Weighted cluster bounds for the Hubbard model on the honeycomb lattice at n = 5/6

Spin-½ electrons move on an infinite two-dimensional lattice with sites A and B in each cell. Each cell's bonds, with the far end's cell offset in brackets, are A–B, B–A(1,0), B–A(0,1). Each site has three bonds.

  H = −Σ_bonds t T_ij + Σ_sites U d_i,

with T_ij = Σ_σ (c†_iσ c_jσ + h.c.), n_i = n_i↑ + n_i↓ and d_i = n_i↑ n_i↓. Here t = 1 and U = 4. There are n = 5/6 electrons per site, or 5/3 per cell, and e is the ground-state energy per site. How well do clusters of 2 to 8 sites, and stars, bound e from below?

Bounds are rounded outwards (lower ones down, upper ones up), and levels are rounded down unless marked “about”. Unless stated otherwise, gaps and percentages come from the printed numbers.

Single bonds. Sharing each site's terms equally among its bonds writes H as a sum of two-site operators h.
  3 per cell: h = −T_12 + (4/3)(d_1 + d_2). Its covalent and even ionic singlets form [[0, −2], [−2, 4/3]]. With N = 0 to 4 electrons the lowest levels are 0, −1, 2/3 − (2/3)√10 ≥ −1.4416, 1/3 and 8/3.
A bond holds N = 5/3 on average, and the cheapest mixture has N = 1 and 2, with weights 1/3 and 2/3, so e ≥ 3/2 × [1/3 × (−1) + 2/3 × (−1.4416)] = −1.9416.

Stars. Give each site its own terms, with μ = 1, and half of each of its bonds. Its neighbours then enter through a single orbital 2, with hopping ½√(Σt²).
  Σt² = 3 × 1², so h = −√0.75 T_12 + 4 d_1 − n_1, with lowest levels 0, −1.5, −2.0862, 0.5 − √3 ≥ −1.2321 and 2 for N = 0 to 4.
So e ≥ [2 × (−2.0862) + 1 × 5/3]/2 ≥ −1.2529.

Upper bounds come from trial states. Uncorrelated sites, filled at random so as to minimize just the on-site terms, have energy 0. A Hartree–Fock state in a tripled cell (local spins up to 0.24, hardly any net spin, densities that differ by up to 0.12 on equivalent sites) gives e ≤ −0.7980. Separate strips holding 11/12 of the bonds, in matrix-product states of bond dimension 120, give e ≤ −0.8641. A gap is the distance from a lower bound to −0.8641, relative to the energy 0.8641 gained over the uncorrelated sites.

Anderson's clusters. Averaging a ground state over the lattice's symmetries keeps its energy and gives equivalent terms equal means. All sites are equivalent. So if a cluster operator h has the same total coefficient, for each type of term, as one cell of H − μ Σ n_i, then 2e − (5/3)μ = ⟨h⟩, which is at least the lowest level λ of h over all sectors of particle number and Sᶻ. Each bound has its own best μ, and a cluster's means refer to a mixture of the lowest states of h with the right density. The table gives the lower bound on e when each total is shared equally, and when the shares are optimized. Sites are named by position, so B10 is site B of cell (1,0).
row | sites | shape | bonds | largest sector | equal weights | optimized | gap | seconds
(a) | A00 B00 A01 | path | 2 | 9 | −1.5871 | −1.5554 | 80% | <0.1
(b) | A00 B00 A01 A10 | star | 3 | 36 | −1.3008 | −1.2277 | 42% | <0.1
(c) | A01 B01 A10 B10 A11 | path | 4 | 100 | −1.4981 | −1.4173 | 64% | 0.2
(d) | A00 B00 A01 B01 A10 | tree | 4 | 100 | −1.4076 | −1.2212 | 41% | 0.2
(e) | B00 A01 B01 A10 B10 A11 | 6-ring | 6 | 400 | −1.2424 | −1.2424 | 44% | 0.2
(f) | A01 B01 A02 B10 A11 B11 | tree | 5 | 400 | −1.2980 | −1.1801 | 37% | 0.4
(g) | A00 B00 A01 B01 A10 B10 A11 | 6-ring, one dangling site | 7 | 1225 | −1.2809 | −1.1947 | 38% | 1
(h) | A01 B01 A02 B02 B10 A11 B11 | tree | 6 | 1225 | −1.3372 | −1.1730 | 36% | 2
(i) | A01 B01 A02 B02 B10 A11 B11 A12 | 6-ring, two dangling sites | 8 | 4900 | −1.2603 | −1.1627 | 35% | 8
(j) | A01 B01 A02 A10 B10 A11 B11 A20 | tree | 7 | 4900 | −1.2788 | −1.1405 | 32% | 5
With equal weights (c), (d), (g), (h), (i) and (j) each lose to some smaller cluster. Optimized, (b) with 4 sites beats every equal-weight row. At equal size, optimized (f) beats (e), (h) beats (g) and (j) beats (i) despite having fewer bonds.

Number the sites as listed, from 1. Row (a) has bonds 12 23. Its optimized weights, at μ = 0.86, round to
  h = −3(T_12 + T_23)/2 + 3.29(d_1 + d_3)/2 + 4.71 d_2 − 0.88(n_1 + n_3)/2 − 0.84 n_2.
With 0, 1, 2, … electrons the lowest levels are about 0.00, −2.77, −4.544, −4.544, −3.64, −0.48, 4.56. The proved minimum gives e ≥ [−4.5441 + 0.86 × 5/3]/2 ≥ −1.5554.

Row (d) has bonds 12 23 25 34. Its optimized weights, at μ = 0.89, round to
  h = −1.86(T_12 + T_25)/2 − 1.02 T_23 − 0.12 T_34 + 1.33(d_1 + d_5)/2 + 5.32 d_2 + 1.18 d_3 + 0.17 d_4 − 0.3(n_1 + n_5)/2 − 1.22 n_2 − 0.24 n_3 − 0.02 n_4.
The levels are about 0.00, −2.45, −3.76, −3.893, −3.928, −3.925, −3.71, −3.28, −2.62, −0.34, 4.44. The proved minimum gives e ≥ [−3.9276 + 0.89 × 5/3]/2 ≥ −1.2222. A separate certificate, not shown, has less rounded coefficients, and its own minimum over all particle numbers gives −1.2212.

Row (f) has bonds 12 23 25 45 56. Its optimized weights, at μ = 0.85, round to
  h = −1.95(T_12 + T_23 + T_45 + T_56)/4 − 1.05 T_25 + 1.79(d_1 + d_3 + d_4 + d_6)/4 + 6.21(d_2 + d_5)/2 − 0.45(n_1 + n_3 + n_4 + n_6)/4 − 1.25(n_2 + n_5)/2.
The levels are about 0.00, −1.94, −3.16, −3.50, −3.778, −3.777, −3.776, −3.51, −3.24, −2.57, −1.80, 0.93, 4.60. The proved minimum gives e ≥ [−3.7777 + 0.85 × 5/3]/2 ≥ −1.1806. A separate certificate with less rounded coefficients gives −1.1801.

Row (j) has bonds 12 23 26 45 56 58 67. In its certificate, at μ = 0.85, h is the sum over rows of the coefficient times the average of the operators.
operators | equal share | mean at equal shares (uncertified) | optimized coefficient, rounded
T_ij, total −3:
  T_12, T_23, T_45, T_58 | 4/7 | 1.19 | −1.22
  T_26, T_56 | 2/7 | 0.71 | −1.45
  T_67 | 1/7 | 1.51 | −0.33
d_i, total 8:
  d_1, d_3, d_4, d_8 | 1/2 | 0.05 | 0.95
  d_2, d_5 | 1/4 | 0.14 | 4.07
  d_6 | 1/8 | 0.16 | 2.64
  d_7 | 1/8 | 0.10 | 0.34
n_i, total −1.7:
  n_1, n_3, n_4, n_8 | 1/2 | 0.75 | −0.28
  n_2, n_5 | 1/4 | 0.88 | −0.9
  n_6 | 1/8 | 0.97 | −0.48
  n_7 | 1/8 | 0.93 | −0.04
The levels are about 0.00, −1.59, −2.71, −3.19, −3.52, −3.64, −3.699, −3.697, −3.696, −3.56, −3.43, −3.12, −2.74, −2.07, −0.69, 1.61, 4.60. The proved minimum gives e ≥ [−3.6990 + 0.85 × 5/3]/2 ≥ −1.1412. A separate certificate with less rounded coefficients gives −1.1405. Equal weights let ⟨T_67⟩ exceed ⟨T_26⟩ by 0.80, and the optimum brings both to about 1.00.

Reweighting (j) gains 0.1383, or 33% of its gap at equal weights. By the unrounded bounds of separate runs, reweighting only T_ij gives 34% of that gain, only d_i gives 32% and only n_i gives 14%. Reweighting all but T_ij gives 43%, all but d_i gives 36% and all but n_i gives 81%.

The gap 0.2764 of (j) splits among the terms of H by the difference of their uncertified means:
term | coefficient per site | mean in the bound | in the best trial state | part of the gap
T_ij | −1.5 | 0.99697 | 0.78990 | 0.3106
d_i | 4 | 0.08874 | 0.08018 | −0.0342

Result: −1.1405 ≤ e ≤ −0.8641, a gap of 32%. The lower bound comes from the separate certificate for row (j). The best mean-field energy found, −0.7980, is too high by 0.0661 to 0.3425.